Ising model on the bcc lattice, with J₁, J₂, J₄, J₅ and J₆

The infinite bcc lattice consists of the integer points (x, y, z) with all three coordinates even or all odd, with metric R² = x² + y² + z². Each site has a spin σ = ±1, and H = Σ J σᵢσⱼ, counting each pair once, with couplings labelled by symmetry class.

class | R² | example | pairs per site
1 | 3 | (0,0,0) to (1,1,1) | 4
2 | 4 | (0,0,0) to (2,0,0) | 3
4 | 11 | (0,0,0) to (3,1,1) | 12
5 | 12 | (0,0,0) to (2,2,2) | 4
6 | 16 | (0,0,0) to (4,0,0) | 3

Bound the ground-state energy per site, E₀, for (J₁, J₂, J₄, J₅, J₆) = (5, 2, −1, 2, −1), (12, −2, −3, 1, 1), (−3, −2, 1, 1, −1), (3, −1, −1, 1, −1), (−5, −4, 1, 1, 1), (−3, 3, −3, 1, −1) and (5, 3, −1, −2, −3).

With spatial averages C = ⟨σᵢσⱼ⟩, the energy per site is E = 4J₁C₁ + 3J₂C₂ + 12J₄C₄ + 4J₅C₅ + 3J₆C₆. An inequality that holds in every state of a small cluster can be averaged over all the cluster's symmetry images. That makes it a linear constraint on these moments in any configuration, periodic or not. Below, a, b, c, … are the values on a cluster's sites, in order, and brackets give the classes of their pairs. Each step adds a constraint that the last optimum violates, and minimizes E again. The steps were picked from a wider search, with the final certificate known.

For (5, 2, −1, 2, −1), E = 20C₁ + 6C₂ − 12C₄ + 8C₅ − 3C₆. Term by term, E ≥ −49 at the moments (C₁, C₂, C₄, C₅, C₆) = (−1, −1, 1, −1, 1).
On the straight row a (0,0,0), b (1,1,1), c (2,2,2) [ab, bc in class 1; ac in 5], ⟨(a+b+c)²⟩ = 3 + 4C₁ + 2C₅ ≥ 1, as the sum is odd, so L₁ = 1 + 2C₁ + C₅ ≥ 0. It was −2 at the last optimum; now linear programming gives E ≥ −33 at (−1, −1, 1, 1, 1).
On the triangle a (0,0,0), b (0,2,0), c (3,1,1) [ab in 2; ac, bc in 4], (a+b−c)² ≥ 1 gives L₂ = 1 + C₂ − 2C₄ ≥ 0. It was −2; now E ≥ −21 at (−1, −1, 0, 1, 1).
On (0,0,0), (4,0,0), (1,1,1) [ac in 1; bc in 4; ab in 6], (a−b+c)² ≥ 1 gives L₃ = 1 + C₁ − C₄ − C₆ ≥ 0. It was −1; now E ≥ −18 at (−1, −1, 0, 1, 0).
On (−2,0,0), (0,0,0), (2,0,0) [ab, bc in 2; ac in 6], (a+b+c)² ≥ 1 gives L₄ = 1 + 2C₂ + C₆ ≥ 0. It was −1; now E ≥ −17 at (−1, −1/3, 1/3, 1, −1/3).
The certificate is E + 17 = 8L₁ + 4L₂ + 4L₃ + L₄, in which no term is negative. From above, a search of periodic cells suggests σ = −1 only where x + y + z ≡ 0, 1 mod 4 (4-site cell, B32 order). Per cell 8 of 16, 12 of 12, 24 of 48, 16 of 16 and 0 of 12 pairs are antiparallel, and the moments are (0, −1, 0, −1, 1), so E₀ = −17.
Relative to the ordering energy (a uniformly random configuration’s energy minus this one’s), 17, the gap went 188%, 94%, 24%, 5.9%, 0, and dropping one constraint reopens it to 94% (L₁), 35% (L₂), 24% (L₃) or 5.9% (L₄). The simpler choice of σ = −1 only where z ≡ 0 mod 3 (3-site cell, C11b order) has moments (−1/3, 5/9, 1/9, −1/3, 5/9), so the certificate's nonzero terms are L₂ = 4/3 and L₄ = 8/3, and it lies 4·(4/3) + 8/3 = 8 above the lower bound.

For (12, −2, −3, 1, 1), E = 48C₁ − 6C₂ − 36C₄ + 4C₅ + 3C₆. With L₁ to L₄, E ≥ −89 at (−1, 1, 1, 1, −1).
On (−2,0,0), (0,0,0), (1,1,1) [bc in 1; ab in 2; ac in 4], (b+c−a)² ≥ 1 gives L₅ = 1 + C₁ − C₂ − C₄ ≥ 0. It was −2; now E ≥ −55 at (−1, −1/3, 1/3, 1, −1/3).
On (0,0,0), (2,0,0), (1,1,1) [ac, bc in 1; ab in 2], (a+b+c)² ≥ 1 gives L₆ = 1 + 2C₁ + C₂ ≥ 0. It was −4/3; now E ≥ −45 at (−1/2, 0, 1/2, 0, −1).
On a (1,1,−1), b (−2,0,0), c (0,0,0), d (1,−1,1), e (0,2,2) [ac, cd in 1; bc in 2; ad, ce in a further class 3, with R² = 8; ab, ae, bd, de in 4; be in 5], ⟨(a−b+c+d−e)²⟩ = 5 + 4C₁ − 2C₂ − 8C₄ + 2C₅ ≥ 1, so L₇ = 2 + 2C₁ − C₂ − 4C₄ + C₅ ≥ 0. It was −1; now E ≥ −41 at (−1/2, 0, 1/2, 1, −1).
On (−2,0,0), (2,0,0), (0,2,2) [ac, bc in 5; ab in 6], (a+b−c)² ≥ 1 gives L₈ = 1 − 2C₅ + C₆ ≥ 0. It was −2; now E ≥ −191/5 at (−3/5, 1/5, 1/5, 1/5, −3/5).
On a (0,0,0), b (2,2,0), c (1,−1,1), d (−1,1,1), e (0,0,2) [ac, ad, ce, de in 1; ae in 2; ab, cd in 3; bc, bd in 4; be in 5], ⟨(a−b+c+d+e)²⟩ = 5 + 8C₁ + 2C₂ − 4C₄ − 2C₅ ≥ 1, so L₉ = 2 + 4C₁ + C₂ − 2C₄ − C₅ ≥ 0. It was −4/5; now E ≥ −35 at (−1/2, 1/3, 1/6, 0, −1).
On the sites of L₄, (a−b+c)² ≥ 1 gives L₁₀ = 1 − 2C₂ + C₆ ≥ 0. It was −2/3; now E ≥ −33 at (−1/2, 1/3, 1/6, 0, −1/3).
The certificate is E + 33 = 5L₁ + L₅ + (11/2)L₇ + (13/2)L₉ + 3L₁₀. Take σ = −1 only where 3x − z ≡ 0, 2 mod 8 (4-site cell). Per cell 12 of 16, 4 of 12, 20 of 48, 8 of 16 and 8 of 12 pairs are antiparallel, which matches the optimum, so E₀ = −33.
Relative to the ordering energy, 33, the gap went 170%, 67%, 36%, 24%, 16%, 6.1%, 0, and dropping one constraint reopens it to 10% (L₁), 1.0% (L₅), 22% (L₇), 16% (L₉) or 6.1% (L₁₀). For general couplings the multipliers are J₁ + 3J₄ + 2J₅ on L₁, J₁ − 3J₂ + 3J₄ − 2J₅ − 6J₆ on L₅, (J₂ + 2J₅ + 2J₆ − J₁ − 7J₄)/2 on L₇, (J₁ + J₂ − J₄ − 2J₅ + 2J₆)/2 on L₉ and 3J₆ on L₁₀. Varying J₂ alone, the proof holds for −13 ≤ J₂ ≤ −5/3. Below −13 the structure is beaten by σ = −1 only where x ≡ 0 mod 2 (2-site cell, B2 order), with moments (−1, 1, −1, 1, 1).

For (−3, −2, 1, 1, −1), E = −12C₁ − 6C₂ + 12C₄ + 4C₅ − 3C₆. With L₁ to L₁₀, E ≥ −37 at (1, 1, −1, −1, 1).
On the sites of L₅, (a−b+c)² ≥ 1 gives L₁₁ = 1 − C₁ − C₂ + C₄ ≥ 0. It was −2; now E ≥ −25 at (1, −1, −1, −1, 1).
On the sites of L₁, (a−b+c)² ≥ 1 gives L₁₂ = 1 − 2C₁ + C₅ ≥ 0. It was −2; now E ≥ −19 at (0, 0, −1, −1, 1).
On the sites of L₃, (b+c−a)² ≥ 1 gives L₁₃ = 1 − C₁ + C₄ − C₆ ≥ 0. It was −1; now E ≥ −16 at (0, 0, −1, −1, 0).
On (1,3,−1), (0,0,0), (3,1,1) [ab, bc in 4; ac in 5], (a+b+c)² ≥ 1 gives L₁₄ = 1 + 2C₄ + C₅ ≥ 0. It was −2; now E ≥ −13 at (0, 1, 0, −1, 1).
On the tetrahedron a (2,2,0), b (2,0,0), c (0,0,0), d (0,0,2) [ab, bc, cd in 2; da in 5], one of a = b, b = c, c = d, d ≠ a must fail. Their failure rates obey 3(1 − C₂)/2 + (1 + C₅)/2 ≥ 1, or L₁₅ = 2 − 3C₂ + C₅ ≥ 0. It was −2; now E ≥ −25/2 at (1/4, 1/2, −1/4, −1/2, 1/2).
On the sites of L₇, ⟨(a+b−c+d+e)²⟩ = 5 − 4C₁ − 2C₂ + 8C₄ + 2C₅ ≥ 1, so L₁₆ = 2 − 2C₁ − C₂ + 4C₄ + C₅ ≥ 0. It was −1/2; now E ≥ −35/3 at (1/3, 5/9, −1/9, −1/3, 5/9).
The certificate is E + 35/3 = (7/3)L₁₁ + (5/3)L₁₂ + 3L₁₃ + (2/3)L₁₅ + (5/3)L₁₆. Take σ = −1 only where z ≡ 0, 1, 2 mod 6 (6-site cell). Per cell 8 of 24, 4 of 18, 40 of 72, 16 of 24 and 4 of 18 pairs are antiparallel, which matches the optimum, so E₀ = −35/3.
Relative to the ordering energy, 35/3, the gap went 217%, 114%, 63%, 37%, 11%, 7.1%, 0, and dropping one constraint reopens it to 6.2% (L₁₁), 29% (L₁₂), 11% (L₁₃), 11% (L₁₅) or 7.1% (L₁₆). As C₁ = 1/3 − (2/3)L₁₁ − (1/3)L₁₂ + (1/6)L₁₅ + (1/6)L₁₆, any configuration within ε of E₀ has 1/3 − (2/7)ε ≤ C₁ ≤ 1/3 + (1/4)ε.

For (3, −1, −1, 1, −1), E = 12C₁ − 3C₂ − 12C₄ + 4C₅ − 3C₆. With L₁ to L₁₆, E ≥ −10 at (−1/2, 1/3, 1/6, 0, 1/3).
The certificate is E + 10 = 2L₁ + 3L₃ + L₅ + 2L₇. Take σ = −1 only where z ≡ 0 mod 3 (3-site cell, C11b order). Per cell 8 of 12, 2 of 9, 16 of 36, 8 of 12 and 2 of 9 pairs are antiparallel, and the moments are (−1/3, 5/9, 1/9, −1/3, 5/9), so E₀ = −10.
Relative to the ordering energy, 10, dropping one constraint reopens the gap to 23% (L₁), 20% (L₃), 3.3% (L₅) or 40% (L₇). The simpler choice of σ = −1 only where x ≡ 0 mod 2 (2-site cell, B2 order) has moments (−1, 1, −1, 1, 1), so the certificate's nonzero term is L₇ = 4, and it lies 2·4 = 8 above the lower bound.

For (−5, −4, 1, 1, 1), E = −20C₁ − 12C₂ + 12C₄ + 4C₅ + 3C₆. With L₁ to L₁₆, E ≥ −89/5 at (3/5, 1/5, −1/5, 1/5, −3/5).
On the sites of L₉, ⟨(b+c+d−a−e)²⟩ = 5 − 8C₁ + 2C₂ + 4C₄ − 2C₅ ≥ 1, so L₁₇ = 2 − 4C₁ + C₂ + 2C₄ − C₅ ≥ 0. It was −4/5; now E ≥ −17 at (1/2, 1/3, −1/6, 0, −1/3).
The certificate is E + 17 = 3L₁₀ + 6L₁₁ + 4L₁₂ + L₁₆ + L₁₇. Take σ = −1 only where x − z ≡ 0, 2 mod 8 (4-site cell). Per cell 4 of 16, 4 of 12, 28 of 48, 8 of 16 and 8 of 12 pairs are antiparallel, which matches the optimum, so E₀ = −17.
Relative to the ordering energy, 17, the gap went 4.7%, 0, and dropping one constraint reopens it to 12% (L₁₀), 12% (L₁₁), 47% (L₁₂), 4.7% (L₁₆) or 4.7% (L₁₇). For general couplings the multipliers are 3J₆ on L₁₀, −J₁ − 3J₂ − 3J₄ − 2J₅ − 6J₆ on L₁₁, 2J₅ − J₁ − 3J₄ on L₁₂, (J₁ + J₂ + 7J₄ + 2J₅ + 2J₆)/2 on L₁₆ and (J₂ + J₄ + 2J₆ − J₁ − 2J₅)/2 on L₁₇. Varying J₆ alone, the proof holds for 0 ≤ J₆ ≤ 2. Below 0 the structure is beaten by σ = +1 everywhere, with moments (1, 1, 1, 1, 1).

For (−3, 3, −3, 1, −1), E = −12C₁ + 9C₂ − 36C₄ + 4C₅ − 3C₆. With L₁ to L₁₇, E ≥ −38 at (1, 1, 1, 1, 1).
The certificate is E + 38 = 9L₂ + 4L₁₂ + 4(1 − C₁) + 18(1 − C₄) + 3(1 − C₆). Take σ = +1 everywhere. Per cell 0 of 4, 0 of 3, 0 of 12, 0 of 4 and 0 of 3 pairs are antiparallel, which matches the optimum, so E₀ = −38.
Relative to the ordering energy, 38, dropping one constraint reopens the gap to 38% (L₂) or 2.6% (L₁₂). As C₅ = 1 + L₁₂ − 2(1 − C₁), and C₅ ≤ 1 always, any configuration within ε of E₀ has 1 − (1/2)ε ≤ C₅ ≤ 1.

For (5, 3, −1, −2, −3), E = 20C₁ + 9C₂ − 12C₄ − 8C₅ − 9C₆. With L₁ to L₁₇, E ≥ −26 at (0, −1, 0, 1, 1).
On the tetrahedron a (2,2,0), b (0,0,2), c (0,0,0), d (2,0,0) [bc, cd, da in 2; ab in 5], one of a = b, b ≠ c, c ≠ d, d ≠ a must fail. Their failure rates obey (1 − C₅)/2 + 3(1 + C₂)/2 ≥ 1, or L₁₈ = 2 + 3C₂ − C₅ ≥ 0. It was −2; now E ≥ −68/3 at (−1/3, −1/3, −1/3, 1, 1).
On a (1,1,−1), b (0,0,0), c (2,0,0), d (0,2,0), e (−1,−1,1), f (1,1,1) [ab, ac, ad, be, bf, cf, df in 1; af, bc, bd in 2; cd, ef in 3; ce, de in 4; ae in 5], ⟨(2a+b+c+d−e+f)²⟩ = 9 + 16C₁ + 8C₂ − 4C₄ − 4C₅ ≥ 1, so L₁₉ = 2 + 4C₁ + 2C₂ − C₄ − C₅ ≥ 0. It was −2/3; now E ≥ −188/9 at (−1/9, −1/3, −1/9, 1, 1).
On a (0,0,0), b (2,0,0), c (0,2,0), d (1,1,1), e (0,0,2), f (2,2,2) [ad, bd, cd, de, df in 1; ab, ac, ae in 2; bc, be, bf, ce, cf, ef in 3; af in 5], ⟨(2a+b+c+d+e−f)²⟩ = 9 + 8C₁ + 12C₂ − 4C₅ ≥ 1, so L₂₀ = 2 + 2C₁ + 3C₂ − C₅ ≥ 0. It was −2/9; now E ≥ −102/5 at (−1/5, −1/5, −1/5, 1, 1).
On a (1,1,−1), b (0,0,0), c (2,0,0), d (0,2,0), e (1,−1,1), f (−1,1,1), g (0,0,2), k (2,2,2) [ab, ac, ad, be, bf, ce, df, eg, fg in 1; bc, bd, bg in 2; ae, af, cd, cg, ck, dg, dk, ef, gk in 3; ag, ak, cf, de, ek, fk in 4; bk in 5], ⟨(a+3b+c+d+e+f+g−2k)²⟩ = 19 + 30C₁ + 18C₂ − 6C₄ − 12C₅ ≥ 1, so L₂₁ = 3 + 5C₁ + 3C₂ − C₄ − 2C₅ ≥ 0. It was −2/5; now E ≥ −20 at (0, −1/3, 0, 1, 1).
The certificate is E + 20 = 10L₃ + L₈ + L₁₈ + 2L₂₁ + (1 − C₅). Take σ = −1 only where x − z ≡ 0 mod 4 (2-site cell). Per cell 4 of 8, 4 of 6, 12 of 24, 0 of 8 and 0 of 6 pairs are antiparallel, which matches the optimum, so E₀ = −20.
Relative to the ordering energy, 20, the gap went 30%, 13%, 4.4%, 2.0%, 0, and dropping one constraint reopens it to 18% (L₃), 1.3% (L₈) or 2.0% (L₂₁). Dropping just L₁₈ costs nothing. For general couplings the multipliers are −J₁ − 15J₄ on L₃, 3J₆ − J₁ − 15J₄ on L₈, J₂ − J₁ − 3J₄ on L₁₈, J₁ + 3J₄ on L₂₁ and J₁ − J₂ + 27J₄ − 4J₅ − 6J₆ on (1 − C₅). Varying J₆ alone, the proof holds for −10/3 ≤ J₆ ≤ −17/6.

The searches whose results were kept took 0.06 s, with candidate clusters and inequalities already listed.